When does the finite-range well −r ln r first bind in the s wave? Pointwise and averaged bounds

Take H = −∇² − g v(r) (ħ = 1, mass ½) in the continuum in three dimensions, with v(r) = −r ln r for r < 1 and v = 0 beyond. Bound states with ℓ = 0 appear at g = g₁, g₂, …. Write the radial function at zero energy as f, and bound g₁ by iterating from f₀ = 1. Compare the start 1 − r/2, and the case of ℓ = 1.

Bounds are rounded outwards (lower ones down, upper ones up), and Temple's parameter ρ is rounded down. Errors and gaps come from the printed numbers.

Let h = Gf be the bounded solution of −h″ − 2h′/r = v f on r ≤ 1 with h′(1) = −h(1), which joins on to the radial function 1/r outside. G has a positive kernel and eigenvalues 1/gⱼ, so g₁ lies between the extremes of f/Gf for any positive f (Collatz–Wielandt). Put fₙ₊₁ = Gfₙ.

v f₀ = −r ln(r)
f₁ = 1/9 − 7r³/144 + r³ ln(r)/12
f₀/f₁ has its minimum 1/(1/9) = 9 at r = 0, and has its maximum 1/(1/16) = 16 at r = 1.
v f₁ = −r ln(r)/9 + 7r⁴ ln(r)/144 − r⁴ ln²(r)/12
f₂ = 53/5184 − 7r³/1296 + r³ ln(r)/108 + 1145r⁶/1778112 − 101r⁶ ln(r)/42336 + r⁶ ln²(r)/504
f₁/f₂ has its minimum (1/9)/(53/5184) = 576/53 ≈ 10.868 at r = 0, and has its maximum (1/16)/(15/2744) = 343/30 ≈ 11.433 at r = 1. Then f₃ is found in the same way, but not written out.

G is symmetric, so aᵢ₊ⱼ = ∫₀¹ r² v fᵢ fⱼ dr depends only on i + j, and each aₖ/aₖ₊₁ is a Rayleigh quotient above g₁.
a₀ = 1/16 = 0.0625
a₁ = 1/144 − 1/1008 − 1/2058 = 15/2744 ≈ 0.005466472, a₀/a₁ = 343/30 ≈ 11.43333
a₂ = 53/82944 − 1/9072 − 1/18522 + 229/35562240 + 101/21168000 + 1/840000 = 106943/219520000 ≈ 0.0004871675, a₁/a₂ = 1200000/106943 ≈ 11.22093
a₃ ≈ 0.00004349589, a₂/a₃ ≈ 11.20031
a₄ ≈ 3.884239×10⁻⁶, a₃/a₄ ≈ 11.19805

Temple's inequality needs a number ρ ≤ g₂. Here Tr G = ∫₀¹ r v dr = 1/9 ≈ 0.11111, so g₁ ≤ a₁/a₂ ≤ 11.23 gives g₂ ≥ 1/(1/9 − 1/11.23) ≥ 45.3. With ρ = 45.3, g₁ ≥ (ρaₖ₊₁ − aₖ)/(ρaₖ₊₂ − aₖ₊₁) if the numerator is positive, and k = 0 gives about 0.185131/0.0166022. The row for fₙ gives the extremes of fₙ₋₁/fₙ, and then Temple's lower and Rayleigh's upper bound from the unrounded moments up to a₂ₙ, each pair with its relative gap.

iterate | least ratio | greatest | gap/g₁ | Temple | Rayleigh | gap/g₁
f₁ | 9.0 | 16.0 | 63% | 11.150 | 11.221 | 0.63%
f₂ | 10.86 | 11.44 | 5.2% | 11.19730 | 11.19805 | 0.0067%
f₃ | 11.155 | 11.221 | 0.59% | 11.1977504 | 11.1977602 | 0.000088%

A validated node count gives 11.19775631 < g₁ < 11.19775632, and g₂ ≈ 96.99. Measured from the middle of that interval, the last step divided the least ratio's error by 7.9 and Rayleigh's by 76. Knowing g₂ ≥ 96.9 would raise Temple's bound at f₂ to 11.1977509, and cut its error from 0.0041% to 0.000048%.

Starting instead from f₀ = 1 − r/2:
v f₀ = −r ln(r) + r² ln(r)/2
f₁ = 23/288 − 7r³/144 + r³ ln(r)/12 + 9r⁴/800 − r⁴ ln(r)/40
f₀/f₁ has an interior minimum just above 10.96 at r ≈ 0.47, and has its maximum 1/(23/288) = 288/23 ≈ 12.522 at r = 0.
v f₁ = −23r ln(r)/288 + 7r⁴ ln(r)/144 − r⁴ ln²(r)/12 − 9r⁵ ln(r)/800 + r⁵ ln²(r)/40
f₂ = 316811/44452800 − 161r³/41472 + 23r³ ln(r)/3456 + 1145r⁶/1778112 − 101r⁶ ln(r)/42336 + r⁶ ln²(r)/504 − 179r⁷/1756160 + 69r⁷ ln(r)/156800 − r⁷ ln²(r)/2240
f₁/f₂ has an interior minimum just above 11.181 at r ≈ 0.40, and has its maximum (17/400)/(33251/8780800) = 373184/33251 ≈ 11.223 at r = 1.
a₀ = 1/16 − 1/25 + 1/144 = 53/1800 ≈ 0.02944444
a₁ = 23/4608 − 23/14400 − 1/1008 − 1/2058 + 1/1800 + 1/3840 − 1/14400 − 1/29160 ≈ 0.0026283593, a₀/a₁ = 94239936/8412331 ≈ 11.20259
a₂ ≈ 0.00023471649, a₁/a₂ ≈ 11.19802
So a₁/a₂ gives g₁ ≤ 11.19802, an error of 0.0024% instead of 0.21%, and f₁/f₂ lies between 11.181 and 11.224, a gap of 0.38% instead of 5.2%.

For ℓ = 1, the radial function is r f, −h″ − 4h′/r = v f with h′(1) = −3h(1), and aᵢ₊ⱼ = ∫₀¹ r⁴ v fᵢ fⱼ dr. From f₀ = 1:
v f₀ = −r ln(r)
f₁ = 1/27 − r³/36 + r³ ln(r)/18
f₀/f₁ has its minimum 1/(1/27) = 27 at r = 0, and has its maximum 1/(1/108) = 108 at r = 1.
v f₁ = −r ln(r)/27 + r⁴ ln(r)/36 − r⁴ ln²(r)/18
f₂ = 11/11664 − r³/972 + r³ ln(r)/486 + 83r⁶/314928 − 19r⁶ ln(r)/17496 + r⁶ ln²(r)/972
f₁/f₂ has its minimum (1/27)/(11/11664) = 432/11 ≈ 39.273 at r = 0, and has its maximum (1/108)/(7/39366) = 729/14 ≈ 52.071 at r = 1.
a₀ = 1/36 ≈ 0.02777778
a₁ = 1/972 − 1/2916 − 1/6561 = 7/13122 ≈ 0.0005334553, a₀/a₁ = 729/14 ≈ 52.07143
a₂ = 11/419904 − 1/78732 − 1/177147 + 83/45349632 + 19/15116544 + 1/3359232 = 1019/90699264 ≈ 0.00001123493, a₁/a₂ = 48384/1019 ≈ 47.48184
a₃ ≈ 2.413624×10⁻⁷, a₂/a₃ = 85978125/1847086 ≈ 46.54798
a₄ ≈ 5.210908×10⁻⁹, a₃/a₄ ≈ 46.31868
Tr G = 1/27 ≈ 0.037037 and g₁ ≤ a₁/a₂ ≤ 47.49 allow ρ = 62.5. Temple's quotient at f₂ is about (3.85022×10⁻⁶)/(8.43194×10⁻⁸), so the moments give 45.66 ≤ g₁ ≤ 46.319, while f₁/f₂ lies between 39.2 and 52.1. These gaps are 1.4% and 28% of the node count's g₁ ≈ 46.24.